Ground-space overlaps and the gap of a qutrit chain with a matrix-product ground state

On an infinite chain with the states |0⟩, |1⟩, |2⟩, Ω has amplitudes ⋯A(s₁)A(s₂)⋯, where
A(0) = [[1,1], [−1,−1]]
A(1) = [[1,1], [1,−1]]
A(2) = [[1,1], [1,1]]
In H = Σhᵢ, each h projects 2 adjacent sites on the kernel of their density matrix in Ω. Bound the bulk gap Δ.

All bounds are rounded outwards (lower ones down, upper ones up). Percentages come from the printed bounds.

The entries of A(s₁)A(s₂) give the 2-site states that occur in Ω:
(1,1): 2|01⟩ + 2|02⟩ + 2|11⟩ + 2|12⟩ + 2|21⟩ + 2|22⟩
(1,2): 2|02⟩ + 2|12⟩ + 2|22⟩
(2,1): −2|01⟩ − 2|02⟩ + 2|10⟩ + 2|21⟩ + 2|22⟩
(2,2): −2|02⟩ + 2|10⟩ + 2|11⟩ + 2|22⟩
They span 4 of 9 dimensions. Products of length 2 span all 2×2 matrices and 3 sites have exactly 4 zero-energy states. So on any longer stretch those differ only by their end indices, and Ω is the infinite chain's only one.

Lower bounds. Let εₘ be the least nonzero level of m consecutive terms with open ends. Terms more than 1 apart commute, so their products are ≥ 0, and ‖h‖ ≤ 1. Squaring the block and adding its translates, as Knabe did, then gives Δ ≥ (mεₘ − 1)/(m − 1). Gosset and Mozgunov's weights j(m + 1 − j) on the terms give (35/32)(ε₅ − 1/7) at m = 5. A semidefinite program also finds a γ for which H² − γH splits into positive m-term pieces and positive distant products, so Δ ≥ γ.
m | largest matrix | εₘ ≥ | Knabe | Gosset–Mozgunov | unknowns in the program | γ | seconds
2 | 25 | 0.2418 | none | none | 8 | fails (≈ −0.027) | 0.02
3 | 79 | 0.2403 | none | none | 233 | 0.220 | 0.1
4 | 241 | 0.2214 | none | 0.0254 | 2852 | 0.2545 | 9
5 | 727 | 0.2199 | 0.0248 | 0.0842 | – | not run | 0.5

The transfer map E(X) = ΣA(s)XA(s)ᵀ is [[3,3,3,3], [1,−1,1,−1], [1,1,−1,−1], [3,1,1,3]] on X₁₁,X₁₂,X₂₁,X₂₂. From (x + 2)²(x − 2)(x − 6) = 0 its top eigenvalue is λ = 6, with left eigenvector L = [[5,3], [3,3]] and right R = diag(1, 1). The next in modulus is 2, so the correlation length is 0.910.

Inner products of n-site ground states are entries of Eⁿ:
E²: [[24,12,12,12], [0,4,0,0], [0,0,4,0], [20,12,12,16]]
E³: [[132,84,84,84], [4,−4,4,−4], [4,4,−4,−4], [132,76,76,84]]
E⁴: [[816,480,480,480], [0,16,0,0], [0,0,16,0], [800,480,480,496]]
E⁵: [[4848,2928,2928,2928], [16,−16,16,−16], [16,16,−16,−16], [4848,2896,2896,2928]]
They fix δ = ‖G_XY G_YZ − G_XYZ‖, where G projects on the zero-energy states of adjacent stretches X, Y, Z. Following Fannes, Nachtergaele and Werner, cover the chain by blocks XY of m terms, s = |X| = |Z| sites apart. Each is at least εₘ(1 − G), and those projectors add up to an operator with gap at least 1 − 2δ. Averaging over the s placements gives Δ ≥ (s/m)εₘ(1 − 2δ):
2+1+2 sites: δ ≤ 0.683, no bound
2+2+2 sites: δ ≤ 0.186, Δ ≥ (2/3)·0.2403·0.628 ≥ 0.100
3+2+3 sites: δ ≤ 0.137, Δ ≥ (3/4)·0.2214·0.726 ≥ 0.120
3+3+3 sites: δ ≤ 0.074, Δ ≥ (3/5)·0.2199·0.852 ≥ 0.112
Nachtergaele's martingale method instead sorts an excitation by the leftmost site Z at which it leaves the ground space. If YZ has n sites and m terms, X is infinite and δ√n < 1, then Δ ≥ εₘ(1 − δ√n)²/m:
∞+2+1 sites: δ ≤ 0.178, δ√3 ≤ 0.309, Δ ≥ 0.2418·0.691²/2 ≥ 0.0577
∞+3+1 sites: δ ≤ 0.107, δ√4 ≤ 0.214, Δ ≥ 0.2403·0.786²/3 ≥ 0.0494
∞+4+1 sites: δ ≤ 0.0222, δ√5 ≤ 0.05, Δ ≥ 0.2214·0.95²/4 ≥ 0.0499
∞+5+1 sites: δ ≤ 0.0124, δ√6 ≤ 0.031, Δ ≥ 0.2199·0.969²/5 ≥ 0.0412

One site has density matrix [[1,1,1], [1,4,4], [1,4,7]]/12. A single mode Σₓe^(ikx)(Oₓ − ⟨O⟩)Ω is orthogonal to Ω, so Δ is at most its energy f/S, where f and S are the Fourier sums over all x of ⟨O₀†HOₓ⟩ and of the connected Cₓ = ⟨O₀†Oₓ⟩. Leaving out each O that repeats a bound:
O | ⟨O⟩ | C₀, C₁, C₂ | f | k | S | Δ ≤
|0⟩⟨0| | 1/12 | 11/144, −1/144, 1/432 | 16/189 | π | 7/72 | 128/147
|0⟩⟨1| | 1/12 | 47/144, −1/144, 1/432 | 49/108 + (2/21) cos k | π | 25/72 | 542/525
|0⟩⟨2| | 1/12 | 83/144, −1/144, 1/432 | 136/189 + (10/63) cos k | π | 43/72 | 848/903
|1⟩⟨1| | 1/3 | 2/9, 0, 0 | 40/189 + (1/21) cos k | π | 2/9 | 31/42
|1⟩⟨2| | 1/3 | 17/36, 0, 1/36 | 143/378 + (1/14) cos k | π | 77/144 | 0.574
|2⟩⟨0| | 1/12 | 11/144, −1/144, 1/432 | 29/378 | π | 7/72 | 116/147
|2⟩⟨1| | 1/3 | 2/9, 0, 1/36 | 151/756 + (1/126) cos k | π | 41/144 | 580/861
|2⟩⟨2| | 7/12 | 35/144, 7/144, −7/432 | 83/378 + (1/7) cos k | 2π/3 | 2/9 | 2/3
Optimizing a plane wave of one tensor that replaces the A's on 1, 2, 3, 4, 5 sites (8, 24, 72, 216, 648 parameters, 3 s) gives Δ ≤ 0.282, 0.266, 0.2646, 0.2643, 0.2642 at k = π.

So 0.2545 ≤ Δ ≤ 0.2642, a width of 3.7% of the upper bound. Overlapping blocks reach 45% of the upper bound, and the martingale method 22%.